The 5fφ level of SiH¹⁴⁺ at R = 0.6 bohr

An electron in ℝ³ has H = −½Δ − 14/r_A − 1/r_B in atomic units, with A and B fixed 0.6 apart. In ξ = (r_A+r_B)/0.6 and η = (r_B−r_A)/0.6, 5fφ has axial angular momentum m = 3, one node in ξ and no node in η. We enclose the 5fφ eigenvalue E.

Bounds are rounded outwards (lower ones down, upper ones up). Gaps and percentages come from the printed numbers, unless stated otherwise.

At R = 0 the level is the 5f state of charge 15, at −9/2. At large R, 5fφ becomes A's n = 5 parabolic state with n₁ = 1, n₂ = 0, at −98/25. The united-atom series −9/2 + (1/5)R² estimates −4.428, without proof.

With E = −(50/9)p², 2r_Ar_B(H−E) splits into
X = −∂(ξ²−1)∂ + 9/(ξ²−1) + p²(ξ²−1) − 9ξ on ξ > 1 and Y = −∂(1−η²)∂ + 9/(1−η²) + p²(1−η²) − 7.8η on |η| < 1.
Let α be X's second eigenvalue, and β Y's lowest. Both grow with p, and they cancel at the p of 5fφ. So any p and λ with α ≥ λ ≥ −β prove E ≥ −(50/9)p², and the reverse inequalities prove the reverse.

For a lower bound take p = 0.895 and λ = −11.85, and put ν = 9/2p = 900/179 and x = 1.79(ξ−1). Expand in Laguerre functions, f = x^(3/2) e^(−x/2) Σ cₖLₖ⁽³⁾(x), whose squared norms go as the binomials C(k+3,3). X is the diagonal 3.58(k+2) − ν(ν−1) − 9, plus D†D with D = x d/dx + x/2 − 721/179, minus 8.055/(x+3.58). D†D is a sum of squares that link neighbouring k. The last term is −9/4 plus more squares, since f²x/(x+3.58) is the minimum of (f−d)² + xd²/3.58 over a second series d with coefficients dₖ. Dropping the squares that reach k ≥ 4 can only lower X + 11.85. It leaves a diagonal tail ≥ 1.82 and this form, exact in the proof and rounded here:
−12.49c₀² − 35.65c₁² − 53.32c₂² − 35.04c₃² + (2.528c₀ + 4c₁)² + 4(1.528c₁ + 5c₂)² + 10(0.5279c₂ + 6c₃)² + 2.25(c₀ − d₀)² + 9(c₁ − d₁)² + 22.5(c₂ − d₂)² + 45(c₃ − d₃)² + 2.514(d₀ − d₁)² + 12.57(d₁ − d₂)² + 37.71(d₂ − d₃)².
Gaussian elimination, here and below on the exact form, gives the pivots 4.76 (d₀), −4.91 (c₀), 23.0 (d₁), 13.8 (c₁), 63.1 (d₂), 3.16 (c₂), 51.6 (d₃), 51.8 (c₃). Each negative one counts an eigenvalue under λ, and with one negative pivot, α ≥ −11.85.

On series Σ (2l+1)uₗPₗ⁽³⁾(η) of associated Legendre functions, Y − 11.85 has the form Σ C(l+3,6)[(2l+1)(l²+l−19.65)uₗ² + 7.8(l+4)(uₗ−uₗ₊₁)² + 0.801025(l+4)(l+5)(uₗ−uₗ₊₂)²/(2l+3)]. Dropping the squares that reach l ≥ 7 leaves a tail ≥ 36.35 and this symmetric 4×4 band matrix:
l | diagonal | to l+1 | to l+2 | pivot
3 | 6.034 | −54.6 | −4.984 | 6.03
4 | 550.2 | −436.8 | −36.70 | 56.1
5 | 5595 | −1966 | – | 1452
6 | 26409 | – | – | 22801
With no negative pivot, β ≥ 11.85 and E ≥ −(50/9)(0.895)² ≥ −4.451.

For an upper bound keep every square, but set the coefficients with k ≥ 4 or l ≥ 7 to zero, which can only raise α and β. At p = 0.89, λ = −12 and ν = 450/89, X + 12 gives
−12.64c₀² − 36.32c₁² − 55.19c₂² − 39.18c₃² + (2.556c₀ + 4c₁)² + 4(1.556c₁ + 5c₂)² + 10(0.5562c₂ + 6c₃)² + 20(−0.4438c₃)² + 2.25(c₀ − d₀)² + 9(c₁ − d₁)² + 22.5(c₂ − d₂)² + 45(c₃ − d₃)² + 2.528(d₀ − d₁)² + 12.64(d₁ − d₂)² + 37.92(d₂ − d₃)² + 88.48d₃²,
with pivots 4.78 (d₀), −4.91 (c₀), 23.1 (d₁), 13.9 (c₁), 63.3 (d₂), −0.183 (c₂), 290 (d₃), 3190 (c₃), so α < −12. Y − 12 gives Σ C(l+3,6)[(2l+1)(l²+l−19.8)uₗ² + 7.8(l+4)(uₗ−uₗ₊₁)² + 0.7921(l+4)(l+5)(uₗ−uₗ₊₂)²/(2l+3)], which is about −18 at (u₃, u₄, u₅, u₆) = (8, 1, 0, 0). So β < 12 and E < −4.400.

Keeping N Laguerre and L Legendre terms, and tuning p, gives these bounds on E. The spreads are the distances between the two bounds on α, and on β, at the true p.
N | L | α spread | β spread | lower | upper | gap/(−E) | time
0 | 0 | – | – | −9.38 | none | – | 6 ms
3 | 2 | 2 | 2 | −5.03 | −4.41 | 14% | 6 ms
4 | 4 | 0.001 | 0.002 | −4.44413 | −4.44341 | 0.016% | 6 ms
5 | 6 | 6×10⁻⁵ | 3×10⁻⁷ | −4.443550 | −4.443537 | 0.00029% | 8 ms
6 | 6 | 5×10⁻⁶ | 3×10⁻⁷ | −4.4435442 | −4.4435429 | 2.9×10⁻⁵% | 7 ms
8 | 6 | 1×10⁻⁷ | 3×10⁻⁷ | −4.443543594 | −4.443543499 | 2.1×10⁻⁶% | 9 ms
The first row, with no squares, solves 12p + 4.5/p − 20.25/p² = 7.05. With long cuts but one whole group of squares omitted, the bound is −6.36 without 7.8(1−η) (43% too low), −5.98 without D†D (35% too low), −4.72 without the differences of the dₖ (6.2% too low) and −4.60 without p²(1−η²) (3.5% too low). The estimate −4.428 was 0.35% too high.

Uncertified, the eigenfunctions of X and Y for 5fφ have ⟨ξ⟩ = 4.469, ⟨ξ²⟩ = 26.57, ⟨η⟩ = 0.208 and ⟨η²⟩ = 0.143. So ⟨1/r_A⟩ = (10/3)(4.469 + 0.208)/(26.57 − 0.143) = 0.590, ⟨1/r_B⟩ = (10/3)(4.469 − 0.208)/(26.57 − 0.143) = 0.537. Their unrounded values give ⟨−½Δ⟩ = 4.35 and, by the virial theorem, dE/dR = 0.15.

Changing the number of ξ nodes from 1, cuts that reach a gap of 0.01% before rounding give:
level | ξ, η nodes | p | N | L | E
4fφ | 0, 0 | 1.1 | 3 | 5 | [−6.9195, −6.9193]
5fφ | 1, 0 | 0.89 | 4 | 5 | [−4.4437, −4.4434]
6fφ | 2, 0 | 0.75 | 9 | 4 | [−3.0928, −3.0925]
7fφ | 3, 0 | 0.64 | 15 | 4 | [−2.2757, −2.2755]
8fφ | 4, 0 | 0.56 | 24 | 4 | [−1.7443, −1.7442]
Written as −225/(2(n−δ)²), their midpoints have the quantum defects δ ≈ −0.032, −0.032, −0.031, −0.031 and −0.031.